A wire network of seven cells at flux 2/5 per square

· 1 2 · ·
3 3 4 5 6
3 7 · · ·

Equal digits mark the unit squares of one cell, and thin wires follow the cells' outlines. With f = 2/5 flux quanta per square, bound the lowest eigenvalue λ of (−i d/ds − a)², where a is the vector potential along a wire and junctions are Kirchhoff. In a superconductor, λ sets the Little–Parks shift of Tc.

Bounds are rounded outwards (lower ones down, upper ones up). Percentages come from the printed bounds.

From the picture's lower left corner, the junctions are at A(2, 3), B(1, 2), C(2, 2), D(3, 2), E(4, 2), F(2, 1), G(3, 1), H(4, 1), I(1, 0). A ring of length P whose flux is δ from an integer costs at least (2πδ/P)². Share out each wire's kinetic energy among rings:

cells enclosed | wires | P | flux | level | share | share×level ≥
1 | AB AC BC | 4 | 2/5 | π²/25 | 1/4 | 0.0986
2 | AC AD CD | 4 | 2/5 | π²/25 | 1/4 | 0.0986
4 | CD CF DG FG | 4 | 2/5 | π²/25 | 1/4 | 0.0986
5 | DE DG EH GH | 4 | 2/5 | π²/25 | 1/4 | 0.0986
6 | EH EH′ | 4 | 2/5 | π²/25 | 1/4 | 0.0986
7 | FI FI′ | 4 | 2/5 | π²/25 | 1/4 | 0.0986
3, 7 | BC BI CF FI | 8 | 8/5 | π²/100 | 3/4 | 0.0740
1, 2, 3, 4 | AB AD BI DG FG FI′ | 12 | 12/5 | π²/225 | 1/4 | 0.0109

No wire's shares may exceed 1 in all, and each wire collects share×level from every ring through it. The phase θ is for later.

wire | cells beside it | ℓ | θ = 2πf∫x dy | share used | cost per probability
AB | 1 | 2 | −4π/5 | 1/2 | 0.0986 + 0.0109 = 0.1095
AC | 1, 2 | 1 | −8π/5 | 1/2 | 0.0986 + 0.0986 = 0.1972
AD | 2 | 2 | −12π/5 | 1/2 | 0.0986 + 0.0109 = 0.1095
BC | 1, 3 | 1 | 0 | 1 | 0.0986 + 0.0740 = 0.1726
BI | 3 | 4 | 0 | 1 | 0.0740 + 0.0109 = 0.0849
CD | 2, 4 | 1 | 0 | 1/2 | 0.0986 + 0.0986 = 0.1972
CF | 3, 4 | 1 | −8π/5 | 1 | 0.0986 + 0.0740 = 0.1726
DE | 5 | 1 | 0 | 1/4 | 0.0986
DG | 4, 5 | 1 | −12π/5 | 3/4 | 0.0986 + 0.0986 + 0.0109 = 0.2081
EH | 5, 6 | 1 | −16π/5 | 1/2 | 0.0986 + 0.0986 = 0.1972
EH′ | 6 | 3 | −4π | 1/4 | 0.0986
FG | 4 | 1 | 0 | 1/2 | 0.0986 + 0.0109 = 0.1095
FI | 7 | 2 | −8π/5 | 1 | 0.0986 + 0.0740 = 0.1726
FI′ | 3, 7 | 2 | −4π/5 | 1/2 | 0.0986 + 0.0109 = 0.1095
GH | 5 | 1 | 0 | 1/4 | 0.0986

The cheapest wire bounds the whole, so λ ≥ 0.0849, set by BI. From above, London's trial state has constant modulus. If its phase winds (0, 1, 2, 0, 1, 0, 0) times around the cells, its loop currents 2πj obey Kirchhoff's equations, with lengths as resistances and winding − flux as the source:

4j₁ − j₂ − j₃ = −2/5
−j₁ + 4j₂ − j₄ = 1 − 2/5
−j₁ + 8j₃ − j₄ − 2j₇ = 2 − 6/5
−j₂ − j₃ + 4j₄ − j₅ = −2/5
−j₄ + 4j₅ − j₆ = 1 − 2/5
−j₅ + 4j₆ = −2/5
−2j₃ + 4j₇ = −2/5

Thus j ≈ (−0.04716, 0.13451, 0.07686, −0.01481, 0.12938, −0.06765, −0.06157), and Σj×(right side) ≈ 0.2963. Times 4π², over the total length 24, this gives λ ≤ 0.4874. The windings (0, 1, 1, 0, 1, 0, 0) give the next-lowest value, 0.4914.

Solving on each wire gives an exact count. The levels below k² number Σ⌊kℓ/π⌋ plus the negative pivots of the Hermitian matrix with diagonal Σ cot kℓ and off-diagonals −Σexp(iθ)/sin kℓ.

Here every kℓ is below π, so only the pivots count.

k | pivots, A to I | count
0.4872 | 3.25, 1.72, 4.72, 5.30, 3.02, 4.05, 3.71, 2.34, 0.0019 | 0
0.4873 | 3.24, 1.72, 4.72, 5.30, 3.02, 4.05, 3.71, 2.34, −0.00018 | 1

The count gives 0.237363 ≤ λ ≤ 0.237462. The rings reach 36% of that upper bound, and London's exceeds it by 105%.

The three methods at this and other fields:

flux f | rings' bound, best shares | λ | London's bound | windings
1/12 | 0.0311 | 0.0569 to 0.0570 | 0.0610 | (0, 0, 0, 0, 0, 0, 0)
1/6 | 0.0655 | 0.122 to 0.123 | 0.129 | (0, 0, 1, 0, 0, 0, 0)
1/4 | 0.0685 | 0.156 to 0.157 | 0.248 | (0, 0, 1, 0, 0, 0, 0)
1/3 | 0.0609 | 0.207 to 0.208 | 0.389 | (0, 0, 1, 1, 0, 0, 0)
2/5 | 0.0877 | 0.237363 to 0.237462 | 0.488 | (0, 1, 2, 0, 1, 0, 0)
5/12 | 0.0685 | 0.238 to 0.239 | 0.474 | (0, 1, 2, 0, 1, 0, 0)
1/2 | 0.137 | 0.238 to 0.239 | 0.476 | (0, 1, 2, 0, 1, 0, 0)